Relaxation rate of a facilitated spin chain with a softened constraint

In equilibrium the sites of an infinite chain independently hold 0 or 1, with probabilities 1/9 and 8/9. Site i is redrawn at rate 1 if all of {i − 1, i + 1} are 1, and at rate 1/10 otherwise. Bound the generator's gap Δ.

All bounds are rounded outwards (lower ones down, upper ones up). The percentage width comes from the printed bounds, as does the percentage after “at least”, which is rounded down.

Minus the generator is H = Σhᵢ, where hᵢ = g(1 − average over site i), and the rate g depends on the context, which is written with a dot for that site. Comparison with independent sites gives Δ ≥ 1/10.

On 2 free sites (in parentheses) between fixed ones, the nonzero blocks of H are
0(00,01,10,11)0: [[16,−8,−8,0], [−1,9,0,−8], [−1,0,9,−8], [0,−1,−1,2]]/90, eigenvalues 0, 1/10 (×2), 1/5
0(00,01,10,11)1 (and 1 more with this spectrum): [[16,−8,−8,0], [−1,9,0,−8], [−1,0,81,−80], [0,−1,−10,11]]/90, characteristic polynomial x(10x − 1)(100x² − 120x + 19), eigenvalues 0, 1/10, (6 − √17)/10, (6 + √17)/10
1(00,01,10,11)1: [[16,−8,−8,0], [−1,81,0,−80], [−1,0,81,−80], [0,−10,−10,20]]/90, characteristic polynomial x(10x − 9)(10x² − 13x + 2), eigenvalues 0, (13 − √89)/20, 9/10, (13 + √89)/20

On 3 free sites, the slowest blocks of H are
0(000,001,010,011,100,101,110,111)0: [[24,−8,−8,0,−8,0,0,0], [−1,17,0,−8,0,−8,0,0], [−1,0,17,−8,0,0,−8,0], [0,−1,−1,10,0,0,0,−8], [−1,0,0,0,17,−8,−8,0], [0,−1,0,0,−1,82,0,−80], [0,0,−1,0,−1,0,10,−8], [0,0,0,−1,0,−10,−1,12]]/90, characteristic polynomial x(10x − 1)²(5x − 1)²(2250x³ − 3375x² + 1215x − 122), eigenvalues 0, 1/10 (×2), 0.178, 1/5 (×2), 0.297, …
0(000,001,010,011,100,101,110,111)1 (and 1 more with this spectrum): [[24,−8,−8,0,−8,0,0,0], [−1,17,0,−8,0,−8,0,0], [−1,0,89,−80,0,0,−8,0], [0,−1,−10,19,0,0,0,−8], [−1,0,0,0,17,−8,−8,0], [0,−1,0,0,−1,82,0,−80], [0,0,−1,0,−1,0,82,−80], [0,0,0,−1,0,−10,−10,21]]/90, eigenvalues 0, 1/10, 0.173, 0.195, 0.286, …

A short certificate, checked exactly, is M = {h₁,h₂} + ΣᵢΣ_P aᵢ(P) g(P) Pᵢ ≥ 0, where h = Σg(P) P, with one projector P for each context:
context | g | a₁, a₂ | g − Σa
0·0 | 1/10 | −0.03, −0.03 | 0.16
0·1 | 1/10 | 0.01, −0.07 | 0.16
1·0 | 1/10 | −0.07, 0.01 | 0.16
1·1 | 1 | 0.4, 0.44 | 0.16
The anticommutators have total weight 1 at distance 1, as in H², and farther terms commute and have products ≥ 0. So the translates of M add up to at most H² − 0.16H, and Δ ≥ 0.16.

Upper bounds. A test function Σₓe^(ikx)uₓ gives Δ ≤ f/S, its Dirichlet form over its variance, per site. Below, [w] is 1 where the string w occurs and 0 elsewhere. For u = [00] at k = 0, f sums probability × rate × |change|² over one direction of each move that contributes: 0(1→0)0 8/729 × 1/90 × 4; 0(1→0)1 64/729 × 1/90 × 1; 1(1→0)0 64/729 × 1/90 × 1. S is the Fourier sum of the covariances at all distances, and both come from unrounded values. The best few distinct bounds from each length of string, with k the best multiple of π/2 or π/3 for each u:
u | mean | covariance at distance 0, 1, … | k | S | f | Δ ≤
[0] | 1/9 | 8/81 | 0 | 8/81 | 292/3645 | 73/90
[00] | 1/81 | 80/6561, 8/6561 | 0 | 32/2187 | 16/6561 | 1/6
[11] | 64/81 | 1088/6561, 512/6561 | π | 64/6561 | 64/32805 | 1/5
[000] | 1/729 | 0.00137, 80/531441, 8/531441 | 0 | 0.00170 | 0.000423 | 0.249
[001] | 8/729 | 0.0109, −64/531441, −64/531441 | 0 | 0.01037 | 0.001832 | 0.177
[1001] | 64/6561 | 0.00966, −0.0000952, −0.0000952, 0.0000119 | 2π/3 | 0.00987 | 0.00195 | 0.198
[10001] | 64/59049 | 0.00108, −1.17×10⁻⁶, −1.17×10⁻⁶, −1.17×10⁻⁶, … | π | 0.001085 | 0.0003131 | 0.289
[001001] | 64/531441 | 0.000120, −1.45×10⁻⁸, −1.45×10⁻⁸, 1.31×10⁻⁶, … | 2π/3 | 0.000123 | 0.0000460 | 0.374
Optimizing u on 2, 3, 7, 9 sites (2, 4, 64, 256 parameters, 0.3 s) gives Δ ≤ 0.16453, 0.164346, 0.164346, 0.164346 at k = 0.

Lower bounds. Let εₘ be the least nonzero level of m consecutive terms with the worst fixed boundary. Terms more than 1 apart commute, so their products are ≥ 0, and ‖h‖ ≤ 1. Squaring the block and adding its translates, as Knabe did, then gives Δ ≥ (mεₘ − 1)/(m − 1), which no length below makes positive. Gosset and Mozgunov's weights j(m + 1 − j) on the terms give (75/77)(ε₈ − 1/15) at m = 8. More flexibly, a semidefinite program makes Σᵢⱼhᵢhⱼ/(m − |i − j|) − γΣhᵢ/m + Y⊗1 − 1⊗Y ≥ 0 on the block, where Y acts on the excited states of m − 1 terms, within each class of strings that they connect. Over all translates Y cancels and only distant products are missing, so H² ≥ γH and Δ ≥ γ.
m | largest matrix | εₘ ≥ | that boundary | Gosset–Mozgunov | unknowns in Y | γ | seconds
2 | 4 | 1/10 | 0…0 | none | 4 | 0.16383 | 0.01
3 | 8 | 1/10 | 0…0 | none | 24 | 0.164344 | 0.02
4 | 16 | 1/10 | 0…0 | none | – | not run | <0.01
5 | 32 | 1/10 | 0…0 | none | – | not run | <0.01
6 | 64 | 1/10 | 0…0 | none | – | not run | <0.01
7 | 128 | 0.099999 | 0…0 | 0.0166 | – | not run | 0.03
8 | 256 | 0.099999 | 0…0 | 0.0324 | – | not run | 0.1

What mattered at m = 3. Each version of that inequality is limited by a worst block state (uncertified), whose products at distance 0, 1, … add up to about the best γ, in units of its energy. With Y = 0 it has 50, ≈0, 50% of its energy on successive terms (averaged over degenerate states), whereas Y forces equal shares.
version | % of its energy in the leading contexts | products by distance | γ
Y = 0 | 0·1: 44, 1·0: 44, 0·0: 11 (100% in all before rounding) | 0.1000, ≈0, ≈0 | 0.0999
no products beyond distance 1 | 0·1: 42, 1·0: 42, 0·0: 14, 1·1: 2 | 0.114, 0.050 | 0.16383
full | 0·1: 41, 1·0: 41, 0·0: 17, 1·1: 1 | 0.114, 0.051, 0.0002 | 0.164344

So 0.164344 ≤ Δ ≤ 0.164346, a width of 0.0012% of the upper bound. The level ε₈ ≤ 0.100001, with 50, ≈0, ≈0, ≈0, ≈0, ≈0, ≈0, 50% of its energy on successive terms (averaged over its degenerate states), lies at least 39% below Δ: the ends put it inside the bulk gap.